Bounds on LiHe₂H⁶⁺ (triangle with a tail, R = 1.25 bohr) carried over from other molecules

Two electrons move in the continuum around fixed nuclei: He(1), He(2) and H form an equilateral triangle of side R, and Li is a distance R beyond H, on the line from the triangle's centre, where R = 1.25. In atomic units Ĥ = h₁ + h₂ + 1/r₁₂, with h = −∇²/2 − 2/r_He(1) − 2/r_He(2) − 1/r_H − 3/r_Li. Energies omit the nuclear repulsion, 2·2/1.25 + 3/1.25 + 4/1.25 + 2·6/2.415 ≈ 13.769. The point group is C2v, with He(1) at (0, 0.63, −1.01), He(2) at (0, −0.63, −1.01), H at (0, 0, 0.07) and Li at (0, 0, 1.32). How well do certified results for other charges and sizes bound the energy E of its lowest singlet and triplet, with no new integral?

Bounds are rounded outwards (lower ones down, upper ones up), with L/κ and its weighted sum rounded down and the cost of missing charge up. Percentages come from the printed numbers.

Let another molecule have the certified lower bound L, and fit on some of these centres when enlarged κ times. Scaling gives κT − ΣZ/r + 1/r₁₂ ≥ L/κ with its charges Z, where T is the kinetic energy. Averaging over equivalent placings shares those charges out. From a library of solved molecules of comparable charge and size, a linear program picks some, with weights w that use no more repulsion than Ĥ has (Σw ≤ 1), and leave a share t = 1 − Σwκ ≥ 0 of T. If charges totalling z are missing once w is rounded down, they and tT are bounded like a hydrogenic atom, which costs z²/t for singlets and 5z²/(8t) for triplets. Then E is at least Σ wL/κ less that cost. Each row names a molecule, its charges and the centres that it is put on, and κ is the first two centres' distance here over that in the molecule (rounded up if irrational).

singlets of diatomics | L | κ | Z at He(1) | Z at H | Z at Li | L/κ | w
Li₂⁴⁺ (3, 3) on He(1), Li | −10.670 | 2.414815/3 ≈ 0.80494 | 1.5 | 0 | 3 | −13.256 | 0.317
Be₂⁶⁺ (4, 4) on He(1), Li | −18.805 | 2.414815/2.5 ≈ 0.96593 | 2 | 0 | 4 | −19.469 | 0.365
B₂⁸⁺ (5, 5) on He(1), H | −34.558 | 1.25/1 = 1.25 | 2.5 | 5 | 0 | −27.647 | 0.2
B₂⁸⁺ (5, 5) on He(1), Li | −29.508 | 2.414815/2 ≈ 1.20741 | 2.5 | 0 | 5 | −24.440 | 0.117
weighted sum |  | 0.9989974 | 1.998 | 1 | 2.996 | −19.6973 | 0.999

With z = 2·0.002 + 0.004 and t = 0.0010026, E ≥ −19.6973 − 0.0639 = −19.7612.

singlets of up to three centres | L | κ | Z at He(1) | Z at H | Z at Li | L/κ | w
Li₂He⁶⁺ (3, 2, 3) on He(1), H, Li | −16.386 | 1.25/1 = 1.25 | 1.5 | 2 | 3 | −13.109 | 0.25
Li₂⁴⁺ (3, 3) on He(1), Li | −10.670 | 2.414815/3 ≈ 0.80494 | 1.5 | 0 | 3 | −13.256 | 0.238
Be₂⁶⁺ (4, 4) on He(1), Li | −18.805 | 2.414815/2.5 ≈ 0.96593 | 2 | 0 | 4 | −19.469 | 0.383
Be₃¹⁰⁺ (4, 4, 4) on He(1), He(2), H | −29.317 | 1.25/1.25 = 1 | 4 | 4 | 0 | −29.317 | 0.125
weighted sum |  | 0.99902691 | 1.998 | 1 | 2.996 | −17.5535 | 0.996

With z = 2·0.002 + 0.004 and t = 0.00097309, E ≥ −17.5535 − 0.0658 = −17.6193.

singlets of up to four centres | L | κ | Z at He(1) | Z at H | Z at Li | L/κ | w
Be₂⁶⁺ (4, 4) on He(1), Li | −18.805 | 2.414815/2.5 ≈ 0.96593 | 2 | 0 | 4 | −19.469 | 0.337
B₂⁸⁺ (5, 5) on He(1), Li | −29.508 | 2.414815/2 ≈ 1.20741 | 2.5 | 0 | 5 | −24.440 | 0.092
LiH₃⁴⁺ (1, 1, 1, 3) on He(1), He(2), H, Li | −10.054 | 1.25/1.5 = 5/6 | 1 | 1 | 3 | −12.065 | 0.046
He₃H⁵⁺ (2, 2, 1, 2) on He(1), He(2), H, Li | −10.543 | 1.25/1.25 = 1 | 2 | 1 | 2 | −10.543 | 0.092
He₄⁶⁺ (2, 2, 2, 2) on He(1), He(2), H, Li | −13.110 | 1.25/1.25 = 1 | 2 | 2 | 2 | −13.110 | 0.43
weighted sum |  | 299080039/300000000 | 1.994 | 0.998 | 2.99 | −15.9718 | 0.997

With z = 2·0.006 + 0.002 + 0.01 and t = 919961/300000000, E ≥ −15.9718 − 0.1879 = −16.1597. From above, the library's best singlet trial function for this shape, that of HeH₃³⁺ (1, 1, 1, 2) on He(1), He(2), H, Li, with κ = 5/6, has T ≤ 2.669, 1/r₁₂ ≤ 0.679 and Σ1/r ≥ 1.091 at He(1)/He(2), 1.903 at H and 2.656 at Li, so E ≤ 2.669/(5/6)² + (0.679 − 4·1.091 − 1.903 − 3·2.656)/(5/6) ≤ −12.423.

triplets of diatomics | L | κ | Z at He(1) | Z at H | Z at Li | L/κ | w
Li₂⁴⁺ (3, 3) on He(1), Li | −10.670 | 2.414815/3 ≈ 0.80494 | 1.5 | 0 | 3 | −13.256 | 0.317
Be₂⁶⁺ (4, 4) on He(1), Li | −18.805 | 2.414815/2.5 ≈ 0.96593 | 2 | 0 | 4 | −19.469 | 0.365
B₂⁸⁺ (5, 5) on He(1), H | −34.001 | 1.25/1 = 1.25 | 2.5 | 5 | 0 | −27.201 | 0.2
B₂⁸⁺ (5, 5) on He(1), Li | −29.508 | 2.414815/2 ≈ 1.20741 | 2.5 | 0 | 5 | −24.440 | 0.117
weighted sum |  | 0.9989974 | 1.998 | 1 | 2.996 | −19.6081 | 0.999

With z = 2·0.002 + 0.004 and t = 0.0010026, E ≥ −19.6081 − 0.0399 = −19.6480.

triplets of up to three centres | L | κ | Z at He(1) | Z at H | Z at Li | L/κ | w
Li₂He⁶⁺ (3, 2, 3) on He(1), H, Li | −16.030 | 1.25/1 = 1.25 | 1.5 | 2 | 3 | −12.824 | 0.097
BeLi⁵⁺ (4, 3) on Li, He(1) | −14.909 | 2.414815/2.5 ≈ 0.96593 | 1.5 | 0 | 4 | −15.435 | 0.608
C₂¹⁰⁺ (6, 6) on He(1), Li | −43.352 | 2.414815/1.5 ≈ 1.60988 | 3 | 0 | 6 | −26.929 | 0.045
Li₃⁷⁺ (3, 3, 3) on He(1), He(2), H | −16.639 | 1.25/1.5 = 5/6 | 3 | 3 | 0 | −19.967 | 0.188
Be₃¹⁰⁺ (4, 4, 4) on He(1), He(2), H | −28.469 | 1.25/1.25 = 1 | 4 | 4 | 0 | −28.469 | 0.059
weighted sum |  | 74748503/75000000 | 1.9925 | 0.994 | 2.993 | −17.2737 | 0.997

With z = 2·0.0075 + 0.006 + 0.007 and t = 251497/75000000, E ≥ −17.2737 − 0.1462 = −17.4199.

triplets of up to four centres | L | κ | Z at He(1) | Z at H | Z at Li | L/κ | w
Be₂⁶⁺ (4, 4) on He(1), Li | −18.805 | 2.414815/2.5 ≈ 0.96593 | 2 | 0 | 4 | −19.469 | 0.314
BLi⁶⁺ (5, 3) on Li, He(1) | −19.815 | 2.414815/2.5 ≈ 0.96593 | 1.5 | 0 | 5 | −20.514 | 0.061
B₂⁸⁺ (5, 5) on He(1), Li | −29.508 | 2.414815/2 ≈ 1.20741 | 2.5 | 0 | 5 | −24.440 | 0.061
He₃H⁵⁺ (2, 2, 1, 2) on He(1), He(2), H, Li | −9.892 | 1.25/1.25 = 1 | 2 | 1 | 2 | −9.892 | 0.123
He₄⁶⁺ (2, 2, 2, 2) on He(1), He(2), H, Li | −12.213 | 1.25/1.25 = 1 | 2 | 2 | 2 | −12.213 | 0.438
weighted sum |  | 0.99687576 | 1.994 | 0.999 | 2.988 | −15.4215 | 0.997

With z = 2·0.006 + 0.001 + 0.012 and t = 0.00312424, E ≥ −15.4215 − 0.1251 = −15.5466. From above, the library's best triplet trial function for this shape, that of HeH₃³⁺ (1, 1, 1, 2) on He(1), He(2), H, Li, with κ = 5/6, has T ≤ 3.036, 1/r₁₂ ≤ 0.442 and Σ1/r ≥ 1.324 at He(1)/He(2), 1.738 at H and 2.449 at Li, so E ≤ 3.036/(5/6)² + (0.442 − 4·1.324 − 1.738 − 3·2.449)/(5/6) ≤ −12.354.

Solving this system directly shows the losses. In brackets is each bound's distance from the direct upper bound, relative to the ionization energy (the ion's ground energy, from a separate trial function, less this level's upper bound: −7.031 + 12.856 = 5.825 for ¹A₁, −7.031 + 12.757 = 5.726 for ³A₁):

spin | direct enclosure | direct, without electron repulsion | carried lower bounds | carried upper bound
singlet | [−12.856731, −12.856138] | −14.094 (21%) | −19.7612 (119%), −17.6193 (82%), −16.1597 (57%) | −12.423 (7.4%)
triplet | [−12.7575628, −12.7575122] | −13.272 (9.0%) | −19.6480 (120%), −17.4199 (81%), −15.5466 (49%) | −12.354 (7.0%)